Onsager's bound for 60 ions in an anisotropic harmonic trap

60 classical point ions move in three dimensions: 40 of kind A (charge q = 1) and 20 of kind B (charge q = 3). A pair at distance r has the energy qq′/r, and the trap gives each particle q(x² + 2y² + 16z²)/2. Enclose the lowest energy E₀.

Bounds are rounded outwards (lower ones down, upper ones up), and the balanced spring constants down. Gaps come from the printed bounds.

Onsager's idea is to smear each charge over a ball of radius a. By Newton's theorem that can only lower the repulsions, and it adds the self-energy 3q²/(5a). The result is a charged fluid, whose energy is convex in its density, so it can't lie below the fluid's equilibrium.

The fluid. A uniform ellipsoid with charge Q = 100 cancels the trap if its semi-axes have the product 3Q/19 = 300/19 and its depolarizing factors are 1/19, 2/19 and 16/19. The semi-axes X, Y, Z = 6.64041, 4.10292, 0.57954 balance spring constants of 0.99999, 1.99999, 15.99984, just below the true ones, which keeps the bound valid. Its energy is 0.9Q² R_F(X², Y², Z²) = 9000 × 0.277122 ≈ 2494.10, with Carlson's elliptic integral.

Smearing also raises a particle's trap energy by (19/10)qa². The two costs are least at a³ = (3/19)q, when the ball has the fluid's density, and then total 0.9q²/a. The table uses the unrounded a.
kind | a | cost each | cost in all
A | 0.5405 | 1.66515 | 66.61
B | 0.7795 | 10.39095 | 207.82
Subtracting 274.43 gives E₀ ≥ 2219.67.

The best of 300 numerical descents gives 2219.67 ≤ E₀ ≤ 2227.22. Smearing adds 9.629 to each of its second moments Σqx², which the table compares with the fluid's.
axis | fluid's edge | farthest particle | fluid's moment | crystal's | smeared crystal's
x | 6.64 | 5.87 | 881.9 | 854.1 | 863.7
y | 4.10 | 3.48 | 336.7 | 315.3 | 324.9
z | 0.58 | 0.00 | 6.717 | 0 | 9.629

Overlapping balls account for 0.8% of the gap (uncertified, from unrounded values): 45 AA pairs within 1.08, the closest at 0.87 (0.4%); 30 AB pairs within 1.32, the closest at 1.18 (0.1%) and 43 BB pairs within 1.56, the closest at 1.39 (0.3%). The rest is the smeared crystal's energy above the fluid's. Relative to the correlation energy, 266.9, by which the crystal undercuts the 2494.10 of the fluid, the gap is 2.8%. Other shapes, each at its best size, do no better:
smearing | lower bound | gap
hollow spheres | 2205.9 | 8.0%
Gaussian clouds | 2210.3 | 6.3%
balls of one radius, 0.703 | 2212.4 | 5.6%

By the virial theorem the trap holds a third of E₀, so in any ground state its energy is between 739.89 and 742.41.